Lowest level of a quantum-well structure with 500 meV barriers

In this cross-section the outer rectangles reach to infinity. The inner columns are 6, 4 and 8 nm wide, and the inner rows, from the top, 5 and 6 nm high.

  1    2    3    4    5
  6    7   [8]  [9]  10
 11  [12] [13] [14] [15]
 16   17   18  [19]  20

Brackets mark the well material, with V = 0 and effective mass m = 0.04. Elsewhere V = 500 meV and m = 0.08. Bound the lowest level E of −∇·c∇ + V in the plane, where c = (38.1/m) meV·nm², and its binding energy below the continuum of the quantum wells. Where is the coarse lower bound's slack?

Bounds, including those on the binding energy, are rounded outwards (lower ones down, upper ones up). Gaps and binding energies come from the printed bounds.

In meV and nm, c = 952.5 in the well and 476.3 outside. Motion along any one column or row costs at least that line's one-dimensional lowest level ε.

line | well widths | ε ≥
column 1, 6, 11, 16 | no well | 500
column 2, 7, 12, 17 | 6 nm | 97.8
column 3, 8, 13, 18 | 11 nm | 42.6
column 4, 9, 14, 19 | unbounded | 0
column 5, 10, 15, 20 | 6 nm | 97.8
row 1, 2, 3, 4, 5 | no well | 500
row 6, 7, 8, 9, 10 | 12 nm | 37.3
row 11, 12, 13, 14, 15 | unbounded | 0
row 16, 17, 18, 19, 20 | 8 nm | 67.1

The outermost lines put the continuum's edge between 67.194 and 67.195. With ε as the potential along the other axis, and the smaller c throughout, the adiabatic bound is E ≥ 24.6 by columns and 29.9 by rows. Hard walls around a 12×11 nm rectangle give E ≤ 952.5×265π²/17424 ≤ 143.0, too high to show binding.

Hersch's method gives each shared border its own number p, and adds p∫ψ² over that border to the energy on one side and −p∫ψ² on the other, which changes nothing in total. Each rectangle then separates into intervals with these Robin coefficients at their ends (c∂ψ/∂n + pψ = 0), and E is at least the lowest rectangle's level. The table gives each interval's two coefficients and its ground state, with rounded constants and coordinates measured within the rectangle, and adds up the exact levels, each rounded down.

rectangle | x ends: ground state | y ends: ground state | level ≥
1 | (open, −360): exp(0.756x) | (−290, open): exp(−0.609y) | 500 − 272.2 − 176.6 = 51.2
2 | (360, −430): cosh(0.903x + 1.2) | (−170, open): exp(−0.357y) | 500 − 388.3 − 60.7 = 51.0
3 | (430, −40): sin(0.244x + 0.26) | (−470, open): exp(−0.987y) | 500 + 28.3 − 463.9 = 64.4
4 | (40, 440): sin(0.214(8−x) + 0.23) | (−470, open): exp(−0.987y) | 500 + 21.9 − 463.9 = 58.0
5 | (−440, open): exp(−0.924x) | (−130, open): exp(−0.273y) | 500 − 406.6 − 35.5 = 57.9
6 | (open, −70): exp(0.147x) | (−450, 290): cosh(0.945(5−y) + 0.77) | 500 − 10.3 − 425.3 = 64.4
7 | (70, −360): cosh(0.756x + 0.20) | (−280, 170): cosh(0.589(5−y) + 0.70) | 500 − 272.3 − 165.1 = 62.6
8 | (360, −70): sin(0.184x + 0.45) | (−90, 470): sin(0.140(5−y) + 0.28) | 32.3 + 18.7 = 51.0
9 | (70, 300): sin(0.180(8−x) + 0.52) | (−80, 470): sin(0.154(5−y) + 0.30) | 30.8 + 22.5 = 53.3
10 | (−300, open): exp(−0.630x) | (−350, 130): cosh(0.735(5−y) + 0.39) | 500 − 189.0 − 257.6 = 53.4
11 | (open, −490): exp(1.03x) | (260, 450): sin(0.364(6−y) + 0.37) | 500 − 504.2 + 63.1 = 58.9
12 | (490, −200): sinh(0.192x + 0.39) | (480, 280): sin(0.301y + 0.54) | −35.0 + 86.2 = 51.2
13 | (200, −90): sin(0.0884x + 0.40) | (250, 90): cos(0.216y − 0.88) | 7.4 + 44.3 = 51.7
14 | (90, 150): cos(0.162x − 0.53) | (90, 80): cos(0.165y − 0.52) | 25.0 + 25.9 = 50.9
15 | (−150, open): exp(−0.157x) | (260, 350): cos(0.281y − 0.77) | −23.7 + 75.3 = 51.6
16 | (open, −380): exp(0.798x) | (open, −260): exp(0.546y) | 500 − 303.3 − 142.0 = 54.7
17 | (380, 90): sin(0.297x + 0.36) | (open, −480): exp(1.01y) | 500 + 41.9 − 483.8 = 58.1
18 | (−90, −380): cosh(0.802x − 0.24) | (open, −250): exp(0.525y) | 500 − 306.5 − 131.3 = 62.2
19 | (380, 380): sin(0.252x + 0.56) | (open, −90): exp(0.0945y) | 60.4 − 8.6 = 51.8
20 | (−380, open): exp(−0.798x) | (open, −260): exp(0.546y) | 500 − 303.3 − 142.0 = 54.7

Hence E ≥ 50.9, set by rectangle 14. Subdividing tightens this. Each row below uses the optimal p on its grid for the lower bound, and Rayleigh–Ritz with piecewise biquadratic functions for the upper one. Those end in exponential tails.

parts per inner side | per open side | numbers p | lower | upper | gap/binding | time
1 | 1 | 31 | 51.90 | 62.84 | 91% | 9 ms
2 | 2 | 142 | 54.28 | 55.52 | 10% | 40 ms
4 | 4 | 604 | 54.84 | 55.16 | 2.6% | 90 ms
8 | 8 | 2488 | 55.039 | 55.121 | 0.68% | 0.6 s
16 | 17 | 10676 | 55.096 | 55.117 | 0.17% | 4.1 s

It binds by 12.077 to 12.099 meV (the table divides by the first), where the adiabatic bound allows 37.3 and the certificate 16.3.

With undivided rectangles, the best p makes all 20 levels equal, and their Lagrange multipliers act as probabilities. On the best trial state the 20 inequalities have a total slack of 55.117 − 51.90 ≈ 3.2. The shares, uncertified, are:

rectangle | multiplier | trial probability | slack
14 | 34.8% | 37.7% | 8.6%
19 | 24.8% | 22.6% | 7.9%
9 | 12.9% | 14.0% | 3.1%
13 | 9.9% | 9.9% | 5.0%
15 | 8.1% | 6.0% | 8.2%
8 | 4.3% | 4.5% | 0.7%
12 | 2.5% | 2.3% | 1.3%
18 | 0.8% | 0.9% | 22.5%
20 | 0.8% | 0.8% | 23.4%
10 | 0.4% | 0.5% | 12.1%
7 | 0.2% | 0.3% | 5.6%
17 | 0.1% | 0.1% | 0.9%
the other eight together | 0.4% | 0.4% | 0.7%